Two bosons and an impurity in a one-dimensional trap

Two identical bosons A of mass 1 and an atom B of mass 1 move on a continuous line, each in a harmonic trap with ħ = ω = 1. Pairs repel by gδ(x − x′), with g(AA) = 3 and g(AB) = 0.5. E is the third level of odd parity of the internal motion, without the centre of mass's ½.

Bounds are rounded outwards (lower ones down, upper ones up). Gaps come from the printed numbers.

In mass-scaled coordinates this is a plane oscillator, where a pair of reduced mass μ makes a δ line of strength γ = g√μ: 3√(1/2) = 2.1213 for AA and 0.5√(1/2) = 0.35355 for AB. Each ordering fills a wedge of angle φ, with cos²φ = (1/2) × (1/2)/1² = 1/4 (60.00°) for AAB and cos²φ = (1/2) × (1/2)/1² = 1/4 (60.00°) for ABA. Free levels are 2, 4, 4, 6, 6, 6, 8, 8, …, and hard cores on all three pairs give 1 + 360°/60.00° in AAB, so 4 ≤ E ≤ 7.

In the free states with (3, 0) and (1, 2) quanta along and across AA, √π V = 2.1213 × [[1, 0], [0, 1/2]] + 2 × 0.35355 × [[29/128, −0.1218], [−0.1218, 79/128]] ≈ [[2.282, −0.086], [−0.086, 1.497]], with eigenvalues 1.488 and 2.291, so first order estimates 4 + 2.291/√π = 5.293.

Weinstein weakens each line by letting it act on only n Hermite modes. With G their free resolvent, each negative eigenvalue of 1/γ + G(ε) is a level lifted above ε. Take ε = 4.47 and the mode x exp(−x²/2), which leaves 2.97 for the motion across. On one line G = Γ(−1.235)/2Γ(−0.735) = −0.4479. Between lines whose directions differ by θ, √π G = Σⱼ C(2j, j) 4⁻ʲ cos²ʲ⁻¹θ (cos²θ − 2j sin²θ)/(2j + 2 − ε):
AA and AB, θ = 60.00°: √(1/4) × [−1/2.47 + (5/8)/0.47 − (33/128)/1.53 − (85/1024)/3.53 − 0.0246/5.53 + …], so the whole series gives G = 0.2052
AB and the other AB, θ = 180° − 60.00°: −√(1/4) × [−1/2.47 + (5/8)/0.47 − (33/128)/1.53 − (85/1024)/3.53 − 0.0246/5.53 + …], so G = −0.2052.
On AA and the normalized sum of the AB modes (whose coupling to AA gains √2), 1/γ + G = [[0.4714 − 0.4479, 0.2902], [0.2902, 2.8284 − 0.4479 − 0.2052]], with eigenvalues −0.015 and 2.21. Of three free levels under 4.47, two can stay, so E ≥ 4.47. At 4.52, [[0.092, 0.240], [0.240, 2.279]] lifts zero of three, too few.

Rayleigh–Ritz with polynomials in each wedge's polar coordinates gives upper bounds. Gaps are relative to the shift from 4, about 0.730.
n | trial functions | lower | upper | gap | time
1 | hard cores | 4.47 | 7.00 | 347% | 50 ms
2 | 12 | 4.72 | 5.36 | 88% | 80 ms
4 | 40 | 4.729799 | 4.729895 | 0.013% | 0.097 s
8 | 84 | 4.7298478 | 4.7298557 | 0.0011% | 90 ms
16 | 180 | 4.7298544 | 4.7298557 | 0.00018% | 0.17 s
32 | 288 | 4.72985544 | 4.72985567 | 3.2×10⁻⁵% | 0.53 s
So 4.72985544 ≤ E ≤ 4.72985567. Eight modes give 4.239 without AA (whose trial ⟨V⟩ is 0.273) and 4.599 without AB (whose trial ⟨V⟩ is 0.152).

The same methods enclose the other low levels of this symmetry.
level | free | bounds (lower at n = 8) | all cores hard
lowest | 2 | [2.740181, 2.740196] | 1 + 180°/60.00° ≈ 4.000 in AAB
second | 4 | [4.649790, 4.649829] | 3 + 180°/60.00° ≈ 6.000 in AAB
fourth | 6 | [6.457777, 6.457779] | 1 + 360°/60.00° ≈ 7.000 in ABA
fifth | 6 | [6.591520, 6.591607] | 5 + 180°/60.00° ≈ 8.000 in AAB
sixth | 6 | [6.704854, 6.704870] | 3 + 360°/60.00° ≈ 9.000 in AAB

Scaling all couplings:
g(AA), g(AB) | lower at n = 16 | upper
0.3, 0.05 | 4.1203679 | 4.1203680
1.5, 0.25 | 4.4667805 | 4.4667813
6, 1 | 5.0718953 | 5.0718957
30, 5 | 6.1129971 | 6.1129979